Entropy of a five-state model with exclusions up to second neighbours on the square lattice

Each site of the infinite square lattice is in one of the states a, b, c, d, e. Horizontal, vertical and diagonal neighbours may not form the pairs ae, bd, cc, ce or dd, in either order. All allowed configurations have weight 1. Bound κ = lim Z^(1/N), where Z sums these weights on a rectangle of N sites with free boundaries. The entropy per site is ln κ.

Bounds are rounded outwards (lower ones down, upper ones up), and the gaps between them come from the printed numbers.

Let λₙ and μₙ be the growth factors of Z per row on an open strip and on a cylinder, with rows of n sites. Building Z column by column instead uses a matrix S that is symmetric, because the weights are mirror symmetric. Rayleigh's principle for S, with half of a strip as trial vector, gives κ^(n−m) ≥ λₙ/λₘ for odd m < n, and tr Sⁿ gives κⁿ ≤ μₙ for even n (Calkin–Wilf).

Each growth factor is the top eigenvalue of a transfer matrix T. Rows equivalent under spatial symmetry form one class, as do those joined by a slash, which continue alike. Entry (i, j) sums the weights of all rows of class j that can follow one of class i. Rows that are forbidden, or that nothing can follow, are left out.

Strip of 1, on a, b, c, d, e: T = [1 1 1 1 0; 1 1 1 0 1; 1 1 0 1 0; 1 0 1 0 1; 0 1 0 1 1] maps (45, 45, 35, 32, 31) to (157, 156, 122, 111, 108), so 156/45 ≤ λ₁ ≤ 157/45. Numerically, λ₁ ≈ 3.4787.
Strip of 2, on aa, ab, ac, ad, bb, bc, be, cd, de, ee: T = [1 2 2 2 1 2 0 2 0 0; 1 2 2 0 1 2 0 0 0 0; 1 2 0 2 1 0 0 0 0 0; 1 0 2 0 0 0 0 0 0 0; 1 2 2 0 1 2 2 0 0 1; 1 2 0 0 1 0 0 0 0 0; 0 0 0 0 1 0 2 0 0 1; 1 0 0 0 0 0 0 0 0 0; 0 0 0 0 0 0 0 0 0 1; 0 0 0 0 1 0 2 0 2 1] maps (189, 164, 118, 61, 184, 101, 47, 27, 7, 49) to (1315, 1139, 823, 425, 1282, 701, 327, 189, 49, 341), so 701/101 ≤ λ₂ ≤ 49/7. Numerically, λ₂ ≈ 6.9572. Closing it changes nothing, so μ₂ = λ₂.
Cylinder of 3, on aaa, aab/abb, aac, aad, abc/bbc, acd, bbb, bbe/bee, dee, eee: T = [1 6 3 3 9 6 1 0 0 0; 1 6 3 0 9 0 1 0 0 0; 1 6 0 3 0 0 1 0 0 0; 1 0 3 0 0 0 0 0 0 0; 1 6 0 0 0 0 1 0 0 0; 1 0 0 0 0 0 0 0 0 0; 1 6 3 0 9 0 1 6 0 1; 0 0 0 0 0 0 1 6 0 1; 0 0 0 0 0 0 0 0 0 1; 0 0 0 0 0 0 1 6 3 1] maps (118, 111, 65, 21, 61, 8, 118, 15, 1, 15) to (1757, 1646, 965, 313, 902, 118, 1751, 223, 15, 226), so 118/8 ≤ μ₃ ≤ 226/15. Numerically, μ₃ ≈ 14.829.

Each eigenvalue lies between a Rayleigh quotient and the largest ratio (Tv)ᵢ/vᵢ of a positive vector (Collatz–Wielandt), and what follows uses those enclosures unrounded, or the exact values. The table takes the best m, and gives the least gap so far in ln κ over the entropy, Δ ≈ 0.906 per site. The times at n = 3 and 5 include finding μₙ.
n | m | κ ≥ | κ ≤ | gap/Δ | time
2 | 1 | 1.9999 | 2.6377 | 31% | <0.01 s
3 | 1 | 2.2379 | – | 18% | 0.01 s
4 | 3 | 2.4476 | 2.4811 | 1.5% | 0.02 s
5 | 3 | 2.4636 | – | 0.78% | 0.06 s
6 | 5 | 2.4712 | 2.4747 | 0.16% | 0.6 s
7 | 5 | 2.4731 | – | 0.071% | 0.6 s
8 | 7 | 2.47363 | 2.47416 | 0.024% | 16 s

Parity matters here: λ₃/λ₂ = 2.504 exceeds κ and μ₃^(1/3) = 2.457 is below κ. The trial vector may also weight the states a, b, c, d, e along each side of the strip: (3, 3, 2, 1, 0) lifts √(λ₃/λ₁) from 2.2379 to 2.4666, and (5, 5, 3, 1, 1) lifts √(λ₅/λ₃) from 2.46366 to 2.47401.

Altogether 2.47401 ≤ κ ≤ 2.47416, so 0.905840 ≤ ln κ ≤ 0.905901. With activities exp(∓0.05) for state a, μ₈ gives κ ≤ 2.41958 and κ ≤ 2.53166. By convexity, with κ ≥ 2.47401, its share ρ of the sites obeys 0.444 ≤ ρ ≤ 0.461.